A Delsarte–Yudin test of a set of 3 × 3 product states as a ground state of −r on ℂP³

N = 9 pure states of a system with 4 levels act as classical particles. Unit vectors x and y have the distance r = √(1 − |⟨x,y⟩|²). The energy E sums −r over all 36 pairs, and E₀ is its minimum. The candidate is the products of one each of a qubit's 3 trine states and a qubit's 3 trine states.

Bounds are rounded outwards (lower ones down, upper ones up). Unlike other decimals, differences from a bound (also as percentages) use its printed value.

Squared overlaps multiply. Within the factors they are 1 (×1), 1/4 (×2); 1 (×1), 1/4 (×2).

With t = |⟨x,y⟩|², a pair has f(t) = −(1 − t)^(1/2). The zonal polynomials of ℂP³ are P₁ = (4t − 1)/3, P₂ = (15t² − 10t + 1)/6, P₃ = (56t³ − 63t² + 18t − 1)/10, … Decimals are calculated from unrounded values, and then rounded.
t | partners n | f | P₁ | P₂ | P₃
1/16 | 4 | −0.9682458 | −1/4 | 37/512 | −11/1024
1/4 | 4 | −0.8660254 | 0 | −3/32 | 7/160
So E/N = ½ Σ n f = −3.668542. The candidate's structure factors S_k = 1 + Σ n P_k are S₁ = 0, S₂ = 117/128, S₃ = 1449/1280, so it's a 1-design. Any configuration's S_k are sums of squares, and for h = Σ c_k P_k,
2E/N = 9c₀ − h(1) + Σ n (f − h) + Σ_(k≥1) c_k S_k.
A bound needs h ≤ f and c₁, c₂, … ≥ 0.

Interpolating f at its own 1/16, 1/16, 1/4, 1/4 gives Newton coefficients −0.9682458, 0.5163978, 0.1534819, 0.09661912, and h = −0.8583073 + 0.465138 P₁ + 0.09037851 P₂ + 0.01725341 P₃. It proves E₀/N ≥ −3.71962, and misses the candidate by (c₂S₂ + c₃S₃)/2 ≈ 0.0511.

With S₁ = 0 the 8 partners have the mean t = 5/32, so Jensen's inequality suggests a tangent there. At t = 5/32, f = −0.9185587 and f′ = 0.5443311, so the tangent is h = −0.8675276 + 0.4082483 P₁. The slack f − h = (t − 5/32)² f⁽²⁾(ξ)/2 is nonnegative, like every derivative of f. Hence E₀/N ≥ (9c₀ − h(1))/2 ≈ (9 × (−0.8675276) − (−0.4592793))/2, and
−3.67424 ≤ E₀/N ≤ −3.66854.

These bounds differ by 0.00570, which is 2.4% of the 0.240 saved over random positions. Of the slack, 47.2% comes from t = 1/16 and 52.8% from t = 1/4. The candidate is not a ground state: numerical descent reaches a verified E/N ≤ −3.67372, which is below the candidate's E/N by 0.00518, or 91% of the gap. So −3.67424 ≤ E₀/N ≤ −3.67372.